Three charged spinless bosons on a sphere around a monopole

Three charged spinless bosons move on a continuous sphere of radius R = 5 bohr, pierced evenly by five flux quanta (all Landau levels, no Zeeman term). In units of R and ħ²/mR², and with kinetic momenta π, H = Σ½πᵢ² + ΣV over three pairs, with V = 5/r along the chord r. E is the lowest level with L = 3/2.

Bounds are rounded outwards (lower ones down, upper ones up). Gaps come from the printed numbers.

Shells l = 5/2, 7/2, 9/2, 11/2, … have energies 1.25, 4.75, 9.25, 14.75, … This symmetry first occurs in the configuration (5/2)³, and has 1, 2, 2, 2, 1, 4, 1, … multiplets at kinetic energies 3.75, 7.25, 10.75, 11.75, 14.25, 15.25, 17.25, … So r ≤ 2 gives E ≥ 3.75 + 3 × 2.5 = 11.25.

In Legendre polynomials 1/r = ΣPₖ and r = 4/3 − (4/5)P₁ − (4/21)P₂ − (4/45)P₃ − (4/77)P₄ − … By exchange symmetry and angular momentum J, that state and the first of some other symmetries have these numbers of pairs.
pair | J | ⟨1/r⟩ = ⟨P₀⟩ + ⟨P₁⟩ + … | ⟨r⟩ | L = 3/2 | L = 5/2 | L = 7/2 | L = 9/2
(5/2)², symmetric | 1 | 1 − 31/49 + 23/98 − 11/294 − 1/294 + … = 130/231 | 1800/1001 | 3/5 | 66/35 | 9/7 | 0
(5/2)², symmetric | 3 | 1 − 11/49 − 29/196 + 79/1764 + 19/1764 + … = 1105/1617 | 1.5366 | 12/5 | 11/90 | 2/3 | 13/6
(5/2)², symmetric | 5 | 1 + 25/49 + 25/196 + 25/1764 + 1/1764 + … = 4199/2541 | 0.89959 | 0 | 125/126 | 22/21 | 5/6
For L = 3/2, first order is 3.75 + 5 × (0.3377 + 1.6401), so E ≤ 13.639. Bazley's V ≥ Π(ΠV⁻¹Π)⁻¹Π, with Π projecting on this configuration, puts 1/⟨r⟩ for ⟨1/r⟩, giving 3.75 + 5 × (0.3337 + 1.5619) ≈ 13.228, but the untouched levels start at 7.25, so only that much is proved.

Projecting V + c on all products under a kinetic cut leaves the others above cut − 3c. For example 1/(V + 11.2) ≈ 0.0646 − 0.0138P₁ − 0.00901P₂ − 0.00639P₃ − … Against Rayleigh–Ritz there, relative to the Coulomb shift 9.73:
cut | multiplets | c | lower | upper | gap | time
10.75 | 3 | 0 | 10.750 | 13.563 | 29% | 30 ms
15.25 | 8 | 0.5 | 13.466 | 13.497 | 0.32% | 50 ms
20.75 | 17 | 2.4 | 13.4780 | 13.4822 | 0.043% | 0.11 s
31.75 | 40 | 6 | 13.48002 | 13.48102 | 0.010% | 0.52 s
47.25 | 81 | 11.2 | 13.48049 | 13.48078 | 0.0030% | 1.7 s
At the last cut c = 0 would give 13.48015. Altogether 13.48049 ≤ E ≤ 13.48078. In the trial state's main configurations, the projected (and trial) state has weight 0.975 (0.975) in (5/2)³, 0.016 (0.016) in (5/2)²(7/2) and 0.007 (0.007) in (5/2)(7/2)², and its pairs average P₁ ≈ −0.346 (−0.346), P₂ ≈ −0.071 (−0.071) and P₃ ≈ 0.059 (0.059).

The same method encloses those other symmetries' lowest levels.
symmetry | first in | first order | lowest level | against E
L = 5/2 | (5/2)³ | 3.75 + 5 × (1.0612 + 0.0835 + 1.6394) ≈ 17.671 | [14.800, 14.812] | 1.31922 to 1.33151 above
L = 7/2 | (5/2)³ | 3.75 + 5 × (0.7236 + 0.4556 + 1.7312) ≈ 18.302 | [15.293, 15.309] | 1.81222 to 1.82851 above
L = 9/2 | (5/2)³ | 3.75 + 5 × (1.4806 + 1.3771) ≈ 18.039 | [15.2452, 15.2536] | 1.76442 to 1.77311 above